Is the CCSD density matrix that of any state? H₃PPH₂⁺ with P1–P2 at 2.7 Å, (6e, 6o)

The model geometry is Cs, with these bond lengths in Å: P1–P2 2.21; P1–H1, P1–H2 1.42; P2–H3, P2–H5 1.40; P2–H4 1.41. Angles: H4–P2–P1 119°, H3–P2–P1 110°, H1–P1–P2 91°. Dihedrals: H4–P2–P1–H1 47°, H3–P2–P1–H1 −75°, H5–P2–P1–H1 169°. From there P1–P2 is set to 2.7 Å, the pieces moving rigidly. H is the Coulomb Hamiltonian of 6 electrons in the 6 natural orbitals of a ¹A′ CASSCF/cc-pVDZ solution, with 14 inner orbitals (11 a′, 3 a″) kept full. This finite model is defined by its integrals in double precision, and its lower bounds say nothing about the continuum.

Orbitals (Cs labels; main atomic weights):
1 (a′): σ(P1–H1, P1–H2); P1 3p 51%, H1/H2 1s 42%
2 (a″): σ(P1–H1, P1–H2); H1/H2 1s 51%, P1 3p 47%
3 (a′): σ(P1–P2); P2 3p 50%, P1 3p 32%
4 (a′): σ*(P1–P2); P1 3p 62%, P2 3p 20%
5 (a″): σ*(P1–H1, P1–H2); P1 3p 48%, H1/H2 1s 48%
6 (a′): σ*(P1–H1, P1–H2); H1/H2 1s 53%, P1 3p 30%

The determinant Φ with occupations |222000⟩ lies at −684.0955 hartree. E is H's lowest singlet eigenvalue, in millihartree (mEh) from there, and −E will be called the correlation energy. Which positivity conditions do the CCSD moments break, and does that take the CCSD energy below E?

Energy bounds are rounded outwards (lower ones down, upper ones up), and the Hartree–Fock, MP2, CCSD and CCSD(T) energies towards E. The bounds' gaps, and the percentages that follow, come from the printed numbers.

⟨H⟩ is linear in the one- and two-electron density matrices (the moments), so its minimum under conditions that every state obeys is a lower bound, here certified in interval arithmetic. The minimizing moments are called the optimum. With annihilators a, occupations n = a†a and their total N, ⟨B†B⟩ ≥ 0 for any linear combination B of monomials aa (D), a†a† (Q) or a†a (G). For aaa (T1) or a†aa (T2), the three-electron terms cancel in ⟨B†B + BB†⟩ ≥ 0. The moments are spin-invariant, and obey the sum rules ⟨X(N − 6)⟩ = ⟨XS_z⟩ = 0 for X = 1 or a†a.

Full CI (95 ¹A′ functions) gives a state Ψ with the leading weights |222000⟩ 0.951, |220200⟩ 0.026, |112011⟩ 0.0092, |202020⟩ 0.0048, |022002⟩ 0.0033, |202002⟩ 0.0025. Ψ proves E ≤ −49.955 and is numerically exact, so a lower bound's gap to that is its own slack. MP2, CCSD (iterated from the CISD amplitudes) and CCSD(T) are floating-point values for the same H, on the restricted Hartree–Fock solution that Φ relaxes to. Its HOMO–LUMO gap is 0.56 hartree. In mEh from Φ, it lies at −0.445, MP2 at −31.454, CCSD at −49.858 and CCSD(T) at −49.932.

The CCSD moments are symmetrized matrix elements between its left (Λ) and right states. They obey the sum rules and give its energy, but since the two states differ, squares need not be positive. Like the optima, they are uncertified. In this selection, n with no arrow counts both spins, and S is an orbital's spin.
rounded mean of | Ψ | CCSD | DQG+T1+T2 | DQG
n₁ | 1.980 | 1.980 | 1.980 | 1.977
n₂ | 1.974 | 1.974 | 1.974 | 1.974
n₃ | 1.946 | 1.946 | 1.946 | 1.944
n₄ | 0.054 | 0.054 | 0.055 | 0.057
n₅ | 0.023 | 0.023 | 0.023 | 0.026
n₆ | 0.023 | 0.023 | 0.023 | 0.024
a†₄↑a†₄↓a₃↓a₃↑ | −0.160 | −0.159 | −0.160 | −0.163
a†₅↑a†₅↓a₂↓a₂↑ | −0.070 | −0.071 | −0.070 | −0.082
a†₆↑a†₆↓a₁↓a₁↑ | −0.058 | −0.058 | −0.059 | −0.072
S₅·S₆ | −0.007 | −0.007 | −0.007 | −0.005
S₁·S₂ | −0.007 | −0.007 | −0.007 | −0.005

An eigenvalue is the least value of a condition's mean square over B with coefficients of norm 1. For the CCSD moments:
condition | eigenvalue | its operator B
D | −0.00004 | 0.69 a₄↓a₄↑ − 0.56 a₅↓a₅↑ − 0.41 a₆↓a₆↑ + 0.11 a₃↓a₃↑ + 0.10 a₆↓a₄↑ + …
Q | −0.00004 | 0.73 a†₃↑a†₃↓ − 0.56 a†₁↑a†₁↓ − 0.21 a†₁↑a†₃↓ + 0.21 a†₁↓a†₃↑ − 0.21 a†₂↑a†₂↓ + …
G | −0.00008 | 0.48 a†₃↑a₄↑ + 0.48 a†₃↓a₄↓ − 0.36 a†₁↑a₆↑ − 0.36 a†₁↓a₆↓ + 0.36 a†₂↑a₅↑ + …
T1 | above −10⁻⁵ | –
T2 | −0.00006 | 0.56 n₄↑a₃↑ + 0.52 n₄↓a₃↑ − 0.35 n₃↓a₃↑ − 0.23 a†₃↓a₄↓a₄↑ + 0.14 n₆↑a₁↑ + …

CCSD violates D, for example on orbitals 2 [σ(P1–H1, P1–H2)] and 5, 6 [σ*(P1–H1, P1–H2)]. Take B₁ = a₂↓a₂↑, B₂ = a₅↓a₅↑ and B₃ = a₆↓a₆↑.
rounded mean of | Ψ | CCSD
B₁†B₁ = n₂↑n₂↓ | 0.981956 | 0.981949
B₂†B₂ = n₅↑n₅↓ | 0.006423 | 0.006379
B₃†B₃ = n₆↑n₆↓ | 0.006185 | 0.006099
B₁†B₂ = a†₂↑a†₂↓a₅↓a₅↑ | −0.070425 | −0.070499
B₁†B₃ = a†₂↑a†₂↓a₆↓a₆↑ | −0.050593 | −0.050360
B₂†B₃ = a†₅↑a†₅↓a₆↓a₆↑ | 0.005719 | 0.005778
For B = B₁ + 24B₂ − 15B₃, the last column gives ⟨B†B⟩ = 0.981949 + 576×0.006379 + 225×0.006099 − 48×0.070499 + 30×0.050360 − 720×0.005778 = −0.004784, against 0.092939 in Ψ.

CCSD violates Q, for example on orbitals 1 [σ(P1–H1, P1–H2)], 3 [σ(P1–P2)] and 4 [σ*(P1–P2)]. Take B₁ = a†₄↑a†₄↓, B₂ = a†₃↑a†₃↓ and B₃ = a†₁↑a†₃↓.
rounded mean of | Ψ | CCSD
B₁†B₁ = (1−n₄↑)(1−n₄↓) = 1 − n₄↑ − n₄↓ + n₄↑n₄↓ | 0.972031 | 0.972277
B₂†B₂ = (1−n₃↑)(1−n₃↓) = 1 − n₃↑ − n₃↓ + n₃↑n₃↓ | 0.026316 | 0.026071
B₃†B₃ = (1−n₁↑)(1−n₃↓) = 1 − n₁↑ − n₃↓ + n₁↑n₃↓ | 0.000725 | 0.000442
B₁†B₂ = a₄↓a₄↑a†₃↑a†₃↓ = a†₃↑a†₃↓a₄↓a₄↑ | −0.159701 | −0.159172
B₁†B₃ = a₄↓a₄↑a†₁↑a†₃↓ = a†₁↑a†₃↓a₄↓a₄↑ | 0.005276 | 0.005630
B₂†B₃ = −(1 − n₃↓)a†₁↑a₃↑ | −0.000759 | −0.000829
For B = 2B₁ + 12B₂ − 3B₃, the last column gives ⟨B†B⟩ = 4×0.972277 + 144×0.026071 + 9×0.000442 − 48×0.159172 − 12×0.005630 + 72×0.000829 = −0.000818, against 0.009841 in Ψ.

The lower bounds L are:
conditions | L | gap over −E | seconds
DQ | −100.364 | 101% | 0.04
DQG | −52.835 | 5.8% | 0.05
DQG+T1 | −50.201 | 0.49% | 0.08
DQG+T1+T2 | −49.971 | 0.032% | 0.4
Each comes with an identity ⟨H⟩ − L = a sum of squares, which holds for any moments that obey the sum rules. Split by condition, the certificates found give, in mEh:
certificate | moments | D | Q | G | T1 | T2 | rounding | ⟨H⟩ − L
DQ | Ψ | 20.272 | 30.136 | – | – | – | 0.001 | 50.409
DQ | CCSD | 20.157 | 30.348 | – | – | – | 0.001 | 50.506
DQG | Ψ | 0.654 | 0.195 | 2.030 | – | – | 0.001 | 2.880
DQG | CCSD | 0.640 | 0.197 | 2.140 | – | – | 0.000 | 2.977
DQG+T1 | Ψ | 0.014 | 0.012 | 0.119 | 0.100 | – | 0.001 | 0.246
DQG+T1 | CCSD | 0.004 | 0.019 | 0.209 | 0.111 | – | 0.000 | 0.343
DQG+T1+T2 | Ψ | 0.000 | 0.000 | 0.009 | 0.000 | 0.005 | 0.002 | 0.016
DQG+T1+T2 | CCSD | 0.004 | 0.002 | 0.025 | 0.001 | 0.081 | 0.000 | 0.113

CCSD is at least 0.097 mEh above E (about 0.19% of −E), although no state has its moments. CCSD(T) is at least 0.023 mEh above E (about 0.046% of −E). MP2 is at least 18.501 mEh above E (about 37% of −E).